Do 6fπ and 6hπ cross in NH⁷⁺?

An electron in ℝ³ has H = −½Δ − 7/r_A − 1/r_B in atomic units, with A and B fixed R apart. In ξ = (r_A+r_B)/R and η = (r_B−r_A)/R, the level 6fπ has axial angular momentum m = 1, 2 nodes in ξ and 2 nodes in η, and 6hπ has m = 1, no node in ξ and 4 nodes in η (the names are those of the united atom). Are their energies E(R) ever equal?

Bounds are rounded outwards (lower ones down, upper ones up). The column "apart by at least" and the percentage come from the printed bounds.

6fπ starts from charge 8's 6f as −8/9 − 0.009877R². 4pπ, 5dπ and 6fπ never cross, so at large R they end at −49/32 (n = 4 on A), −49/50 (n = 5 on A) and −49/72 (n = 6 on A), 6fπ with parabolic numbers n₁ = 2, n₂ = 2. There it is about −49/72 − 1/R.
6hπ starts from charge 8's 6h as −8/9 − 0.002901R². 2pπ, 3dπ, 4fπ, 5gπ and 6hπ never cross, so at large R they end at −49/8 (n = 2 on A), −49/18 (n = 3 on A), −49/32 (n = 4 on A), −49/50 (n = 5 on A) and −49/72 (n = 6 on A), 6hπ with parabolic numbers n₁ = 0, n₂ = 4. There it is about −49/72 − 1/R − 36/(7R²).
These series put 6fπ lower at small R and 6hπ lower at large R.

With E = −2p²/R², 2r_Ar_B(H−E) is the sum of X = −∂(ξ²−1)∂ + 1/(ξ²−1) + p²(ξ²−1) − 8Rξ on ξ > 1 and Y = −∂(1−η²)∂ + 1/(1−η²) + p²(1−η²) − 6Rη on |η| < 1. 6fπ pairs X's third eigenvalue α with Y's third β, and 6hπ the lowest with the fifth. As α + β grows with p and vanishes at the level, a level is above a trial energy exactly when its α + β > 0 there. On Laguerre and Legendre series, X and Y are diagonal plus a sum of squares. Dropping the squares beyond a cut gives exact floors under α and β, and zeroing the coefficients beyond it gives ceilings.
At R = 1.5 and p = 1.005, 6fπ has α ≤ −13.26 and β ≤ 13.16, so α + β ≤ −0.1; 6hπ has α ≥ −30.75 and β ≥ 30.82, so α + β ≥ 0.07. So 6fπ < −2(1.005/1.5)² < 6hπ.
At R = 2.5 and p = 1.68, 6fπ has α ≥ −14.6 and β ≥ 14.8, so α + β ≥ 0.2; 6hπ has α ≤ −32.47 and β ≤ 32.31, so α + β ≤ −0.16. So 6hπ < −2(1.68/2.5)² < 6fπ.
Hence they cross between 1.5 and 2.5. At 2.5, cuts at N Laguerre and L Legendre terms give:
N | L | 6hπ | 6fπ | apart by at least | time
4 | 6 | [−0.994, −0.888] | [−0.930, −0.863] | overlap | 10 ms
5 | 8 | [−0.9096, −0.9080] | [−0.8920, −0.8916] | 0.016 | 10 ms

Bisecting [1.5, 2.5], with cuts that enclose each level to 1/30 of their difference before rounding:
R | 6fπ | 6hπ | lower | N, L (each the larger of the two levels')
2 | [−0.90049, −0.90047] | [−0.90099, −0.90097] | 6hπ | 6, 9
1.8 | [−0.9023, −0.9021] | [−0.8987, −0.8985] | 6fπ | 6, 9
1.9 | [−0.9015, −0.9014] | [−0.8998, −0.8997] | 6fπ | 6, 9
1.95 | [−0.90103, −0.90101] | [−0.90037, −0.90035] | 6fπ | 6, 9
1.98 | [−0.900706, −0.900705] | [−0.900725, −0.900723] | 6hπ | 7, 10
1.96 | [−0.90093, −0.90091] | [−0.90049, −0.90047] | 6fπ | 6, 9
1.97 | [−0.90082, −0.90080] | [−0.90061, −0.90060] | 6fπ | 6, 10
1.975 | [−0.90077, −0.90075] | [−0.90067, −0.90066] | 6fπ | 7, 10
A crossing lies in [1.975, 1.98], a range of 0.25%. The product RE falls as R grows, by the virial theorem, so the energy there is between 1.98×(−0.90071)/1.975 ≥ −0.9030 and 1.975×(−0.90075)/1.98 ≤ −0.8984, using long cuts for 6fπ's floor at 1.98 and its ceiling at 1.975.

There, uncertified, 6fπ has kinetic energy 0.879, ⟨ξ⟩ = 2.98 and ⟨η⟩ = −0.11 in its eigenfunctions of X and Y, and 6hπ has 0.925, 4.11 and −0.09, so the slopes differ by 0.046/1.98 ≈ 0.023. Both have m = 1, yet the non-crossing rule fails, because α is a further conserved quantity: about −13.9 for 6fπ and −31.4 for 6hπ.

Since RE falls, on a stretch [x, y] the difference 6fπ − 6hπ is at least (y × 6fπ's floor at y − x × 6hπ's ceiling at x)/y:
on [4.52, 5], (4.52×0.95 − 5×0.84)/5 ≥ 0.0188;
on [4.15, 4.52], (4.15×0.94 − 4.52×0.85)/4.52 ≥ 0.0130;
on [3.86, 4.15], (3.86×0.935 − 4.15×0.852)/4.15 ≥ 0.0176;
on [3.63, 3.86], (3.63×0.93 − 3.86×0.859)/3.86 ≥ 0.0155;
on [3.44, 3.63], (3.44×0.926 − 3.63×0.864)/3.63 ≥ 0.0135;
on [3.29, 3.44], (3.29×0.923 − 3.44×0.869)/3.44 ≥ 0.0137;
on [3.16, 3.29], (3.16×0.92 − 3.29×0.873)/3.29 ≥ 0.0106;
on [2.5, 2.534], (2.5×0.908 − 2.534×0.892)/2.534 ≥ 0.00381.
With 9 more such stretches, not shown, that excludes a crossing from 2.5 to 5.